Ground-state phase diagram of the hard-core lattice gas on the square lattice

The infinite square lattice consists of the integer points (x, y), with metric R² = x² + y². Each site has an occupation n = 0 or 1, and H = Σ V nᵢnⱼ − Σ μ nᵢ, counting each pair once, with couplings labelled by symmetry class. No two particles may form a pair of class 1, 2, 3 or 4.

class | R² | example | pairs per site
1 | 1 | (0,0) to (1,0) | 2
2 | 2 | (0,0) to (1,1) | 2
3 | 4 | (0,0) to (2,0) | 2
4 | 5 | (0,0) to (2,1) | 4
5 | 8 | (0,0) to (2,2) | 2
6 | 9 | (0,0) to (3,0) | 2
7 | 10 | (0,0) to (3,1) | 4

Bound the ground-state energy per site, E₀, for all real V₅, V₆, V₇ and μ.

With spatial averages θ = ⟨n⟩ and P = ⟨nᵢnⱼ⟩, the energy per site is E = −μθ + 2V₅P₅ + 2V₆P₆ + 4V₇P₇. An inequality that holds in every state of a small cluster can be averaged over all the cluster's symmetry images. That makes it a linear constraint on these moments in any configuration, periodic or not. Below, a, b, c, … are the values on a cluster's sites, in order, and brackets give the classes of their pairs.

On the 4-site cluster a (0,0), b (3,0), c (0,1), d (1,2) [ac, ad, cd excluded; bd in class 5; ab in 6; bc in 7], the integer N = a−b+c+d has ⟨N⟩ = 2θ and ⟨N²⟩ = 4θ − 2P₅ − 2P₆ − 2P₇, so N(N−1) ≥ 0 gives L₁ = θ − P₅ − P₆ − P₇ ≥ 0.
On the 4-site cluster a (0,−1), b (0,0), c (3,0), d (0,1) [ab, ad, bd excluded; bc in 6; ac, cd in 7], N = a+b−c+d has ⟨N⟩ = 2θ and ⟨N²⟩ = 4θ − 2P₆ − 4P₇, so N(N−1) ≥ 0 gives L₂ = θ − P₆ − 2P₇ ≥ 0.
On a (0,0), b (1,0), c (2,0), d (−1,1), e (0,1), f (1,1), g (2,1), k (0,2), l (1,2), m (2,2) [ab, ac, ad, ae, af, ag, ak, al, bc, bd, be, bf, bg, bk, bl, bm, ce, cf, cg, cl, cm, de, df, dk, dl, ef, eg, ek, el, em, fg, fk, fl, fm, gk, gl, gm, kl, km, lm excluded; am, ck in 5; dg in 6; cd, dm in 7], N = a+b+c+d+e+f+g+k+l+m has ⟨N⟩ = 10θ and ⟨N²⟩ = 10θ + 4P₅ + 2P₆ + 4P₇, so (N−1)(N−2) ≥ 0 gives L₃ = 1 − 10θ + 2P₅ + P₆ + 2P₇ ≥ 0.
On a (0,−1), b (1,−1), c (−1,0), d (0,0), e (1,0), f (2,0), g (−1,1), k (0,1), l (1,1), m (2,1), o (0,2), p (1,2) [54 pairs excluded; am, bg, cp, fo in 5; ao, bp, cf, gm in 6; ap, bo, cm, fg in 7], N = a+b+c+d+e+f+g+k+l+m+o+p has ⟨N⟩ = 12θ and ⟨N²⟩ = 12θ + 8P₅ + 8P₆ + 8P₇, so (N−1)(N−2) ≥ 0 gives L₄ = 1 − 12θ + 4P₅ + 4P₆ + 4P₇ ≥ 0.
On a (0,−1), b (1,−1), c (2,−1), d (−1,0), e (0,0), f (1,0), g (2,0), k (−1,1), l (0,1), m (1,1), o (2,1), p (0,2), r (1,2), s (2,2), add these lines, whose means follow the arrows:
  −(a + b + d + e + f + g + k + l + m + o + p + r) → −12θ
  ao + bk + dr + gp → 4P₅
  ap + br + dg + ko − cs → 3P₆
  ar + bp + cd + do + gk + ks → 6P₇
Over 42 allowed states the least sum is −1, so L₅ = 1 − 12θ + 4P₅ + 3P₆ + 6P₇ ≥ 0.

These, with the obvious P₅ ≥ 0, P₆ ≥ 0 and P₇ ≥ 0, enclose a polytope with 7 vertices. As E is linear, its least value at a vertex bounds E₀ from below.

vertex | k with Lₖ = 0 | θ | P₅ | P₆ | P₇ | E
I | 1, 2 | 0 | 0 | 0 | 0 | 0
II | 1, 3, 4, 5 | 1/8 | 1/8 | 0 | 0 | (2V₅ − μ)/8
III | 1, 2, 3, 4 | 1/8 | 1/16 | 0 | 1/16 | (V₅ + 2V₇ − μ)/8
IV | 1, 2, 3, 5 | 1/9 | 0 | 1/9 | 0 | (2V₆ − μ)/9
V | 2, 3, 4, 5 | 1/9 | 0 | 1/18 | 1/36 | (V₆ + V₇ − μ)/9
VI | 2, 4 | 1/10 | 0 | 0 | 1/20 | (2V₇ − μ)/10
VII | 4, 5 | 1/12 | 0 | 0 | 0 | −μ/12

Periodic structures realize these:
I: the empty lattice.
II: particles only at (0,0), with periods (2,2), (2,−2) (8-site 2√2×2√2 cell).
III: particles only where 3x − y ≡ 0 mod 8 (8-site cell).
IV: particles only at (0,0), with periods (3,0), (0,3) (9-site 3×3 cell).
V: particles only where 3x − y ≡ 0 mod 9 (9-site cell).
VI: particles only where 3x − y ≡ 0 mod 10 (10-site √10×√10 cell).
VII: particles only where 3x + 2y ≡ 0 mod 12 (12-site cell).

As all 7 are realized, the bound is always exact. A realized vertex is a ground state wherever no adjacent vertex (in brackets) is lower, for example:
V: 18V₅ ≥ 8V₆ + 8V₇ + μ (II), 9V₅ + 10V₇ ≥ 8V₆ + μ (III), V₆ ≥ V₇ (IV), 8V₇ + μ ≥ 10V₆ (VI), μ ≥ 4V₆ + 4V₇ (VII).
VI: μ ≥ 2V₇ (I), 5V₅ + 2V₇ ≥ μ (III), 10V₆ ≥ 8V₇ + μ (V), μ ≥ 12V₇ (VII).
VII: μ ≥ 0 (I), 6V₅ ≥ μ (II), 8V₆ ≥ μ (IV), 4V₆ + 4V₇ ≥ μ (V), 12V₇ ≥ μ (VI).

The last table starts from the box in which each moment has its own range, and admits the Lₖ by cluster size. It counts the region's vertices and those that a structure realizes. The searches whose results were kept took 0.2 s, with candidate clusters and inequalities already listed.

inequalities | vertices | realized | relative volume
none | 16 | 1 | 225000
up to 4 sites | 6 | 1 | 7020
up to 10 sites | 6 | 4 | 1.17
up to 12 sites | 8 | 7 | 1.02
up to 14 sites | 7 | 7 | 1.00